Two-sided bounds for a Dirac particle in the tanh-regularized Coulomb potential

In the continuum in three dimensions (ħ = c = 1, unit mass), the radial Dirac equations are G′ + κG/r = (1 + E − V)F and F′ − κF/r = (1 − E + V)G, with V = −0.4 tanh(r)/r. Bound the lowest level above −1 for κ = −1 (1s1/2), κ = −2 (2p3/2) and κ = 1 (2p1/2). Errors are relative to the binding energy 1 − E.

Bounds are rounded outwards (lower ones down, upper ones up). Errors come from the printed numbers.

Eliminating F shows that Q = ∫[(G′ + κG/r)²/(1 + E − V) + (1 − E + V)G²] dr vanishes on an eigenfunction. Its denominator is positive for E > −1, as V ≤ 0. Completing the square with any guess y(r) for −F/G gives Q ≥ ∫(1 + y²)(L − E)G² dr, where L = V + (1 − y² + y′ − 2κy/r)/(1 + y²). So E ≥ inf L. Since Q falls as E rises, any G with Q < 0 at a trial energy under 1 puts a level below it (Talman's minimax). Averages are taken in G². From a simple start, and with coefficients from convex optimization, each step adds the term that does best and can be rounded and proved in interval arithmetic, with near ties going to the shorter formula. A few of the others, picked by rank, are compared with it, using unrounded and uncertified optima. The tables give L at a few radii, the lower bound's error, and the time to round and prove it. Errors are measured from the middle of a validated node count's interval.

Take κ = −1 (1s1/2). As V ≥ −0.4/r, E ≥ √(1 − 0.4²) ≥ 0.9165 (25%).
1. With y = 0.2, L = V + (0.96 + 0.4/r)/1.04 ≥ 0.9186, tightest at r ≈ 2.9.
2. Adding r/√(4 + r²) removes 86% of the error. That gain would be 88% as large with e^(−r) and 35% with 1/(2 + r). With y = 0.05 + 0.1357r/√(4 + r²), y′ + 2y/r = 0.1/r + 0.2714(6 + r²)/(4 + r²)^(3/2) and L ≥ 0.931, tightest at r ≈ 1.5 and 8.3.
3. Adding r e^(−r) removes 87% of the error. That gain would be 75% as large with r/√(1 + r²) and 25% with r/(20 + r). The constant drops out. With y = 0.18356r/√(4 + r²) + 0.0404r e^(−r), y′ + 2y/r = 0.36712(6 + r²)/(4 + r²)^(3/2) + 0.0404(3 − r)e^(−r) and L ≥ 0.93274, tightest at r ≈ 1.5, 3.0 and 10.
4. Adding r/(0.25 + r²) removes 38% of the error. That gain would be 95% as large with r/(0.5 + r) and 20% with e^(−0.2r). With y = 0.18394r/√(4 + r²) + 0.0448r e^(−r) − 0.005r/(0.25 + r²), y′ + 2y/r = 0.36788(6 + r²)/(4 + r²)^(3/2) + 0.0448(3 − r)e^(−r) − 0.02(3 + 4r²)/(1 + 4r²)² and L ≥ 0.93284, tightest at r ≈ 1.2, 2.9 and 11.
A node count gives 0.93300136 < E < 0.93300137.
step | L(0.7) | L(2.1) | L(4) | L(6.9) | L(10) | error | time
1 | 1.1272 | 0.9214 | 0.9193 | 0.9208 | 0.9215 | 21% | 20 ms
2 | 0.9619 | 0.9321 | 0.9321 | 0.9311 | 0.9311 | 3.0% | 0.1 s
3 | 0.93848 | 0.93281 | 0.93284 | 0.93287 | 0.93275 | 0.39% | 0.2 s
4 | 0.93375 | 0.93294 | 0.93301 | 0.93308 | 0.93286 | 0.24% | 0.3 s
G = r e^(−0.32r) has ⟨V⟩ ≈ −0.1163044 and ⟨0.32²/(1.93371 − V)⟩ ≈ 0.0500074, whose sum is below −0.06629, so E ≤ 0.93371 (1.1%). G = r e^(−0.363√(r² + 2.25)) has ⟨V⟩ ≈ −0.119663127 and ⟨(0.363r/√(2.25 + r²))²/(1.9330107 − V)⟩ ≈ 0.052673824, whose sum is below −0.0669893, so E ≤ 0.9330107 (0.014%). The Schrödinger equation gives about 0.933920, rest mass included, which these bounds exclude even without the node count.

Take κ = −2 (2p3/2). As V ≥ −0.4/r, E ≥ √(1 − (0.4/2)²) ≥ 0.979795 (0.32%).
1. With y = 0.10102, y′ + 4y/r = 0.40408/r and L ≥ 0.979795, tightest at r ≈ 7.9.
2. Adding e^(−0.5r) removes 11% of the error. That gain would be 71% as large with r/√(0.25 + r²). With y = 0.10098 − 0.003e^(−0.5r), y′ + 4y/r = 0.40392/r + 0.0015(r − 8)e^(−0.5r)/r and L ≥ 0.979802, tightest at r ≈ 4.2 and 14.
3. Adding r e^(−2r) removes 60% of the error. That gain would be 15% as large with e^(−2r). With y = 0.1007 − 0.0126e^(−0.5r) − 0.197r e^(−2r), y′ + 4y/r = 0.4028/r + 0.0063(r − 8)e^(−0.5r)/r + 0.197(2r − 5)e^(−2r) and L ≥ 0.979836, tightest at r ≈ 4.2 and 12.
A node count gives 0.97985879 < E < 0.97985880.
step | L(3) | L(6.9) | L(12) | L(18) | L(30) | error | time
1 | 0.980455 | 0.979796 | 0.979796 | 0.979796 | 0.979796 | 0.32% | 20 ms
2 | 0.980149 | 0.979821 | 0.979803 | 0.979803 | 0.979807 | 0.28% | 0.1 s
3 | 0.980095 | 0.979875 | 0.979837 | 0.979855 | 0.979881 | 0.11% | 0.2 s
G = r² e^(−0.2r) has ⟨V⟩ ≈ −0.039942808 and ⟨0.2²/(1.9798635 − V)⟩ ≈ 0.019806273, whose sum is below −0.0201365, so E ≤ 0.9798635 (0.023%).

Take κ = 1 (2p1/2).
1. With y = −1.26/r + 0.09, y′ − 2y/r = 3.78/r² − 0.18/r and L ≥ 0.9771, tightest at r ≈ 9.3.
2. Adding r/(1 + r) removes 96% of the error. That gain would be 98% as large with 1/(0.5 + r). With y = −1.06/r − 0.332 + 0.4346r/(1 + r), y′ − 2y/r = 3.18/r² + 0.664/r − 0.4346(1 + 2r)/(1 + r)² and L ≥ 0.979054, tightest at r ≈ 11.
3. Adding r/(1 + r²) removes 78% of the error. That gain would be 90% as large with r/√(0.25 + r²). With y = −1.161/r − 0.374 + 0.47673r/(1 + r) + 0.1352r/(1 + r²), y′ − 2y/r = 3.483/r² + 0.748/r − 0.47673(1 + 2r)/(1 + r)² − 0.1352(1 + 3r²)/(1 + r²)² and L ≥ 0.979112, tightest at r ≈ 9.6 and ∞.
A node count gives 0.97912824 < E < 0.97912825.
step | L(3) | L(6.4) | L(11) | L(17) | L(30) | error | time
1 | 0.9956 | 0.9783 | 0.9773 | 0.9785 | 0.9803 | 9.7% | 80 ms
2 | 0.979105 | 0.979099 | 0.979054 | 0.979066 | 0.979098 | 0.36% | 0.2 s
3 | 0.979129 | 0.979131 | 0.979114 | 0.979124 | 0.979130 | 0.078% | 0.4 s
G = r² e^(−0.21r) has ⟨V⟩ ≈ −0.04192947 and ⟨(3/r − 0.21)²/(1.979147 − V)⟩ ≈ 0.02107562, whose sum is below −0.020853, so E ≤ 0.979147 (0.090%). G = r^1.92 e^(−0.204r) has ⟨V⟩ ≈ −0.042414432 and ⟨(2.92/r − 0.204)²/(1.9791311 − V)⟩ ≈ 0.021545499, whose sum is below −0.0208689, so E ≤ 0.9791311 (0.014%).

Without the node counts, the best bounds above put E(−2) − E(−1) between 0.04682 and 0.04703, and E(1) − E(−2) between −0.000752 and −0.000704, which fixes the sign of this spin–orbit splitting.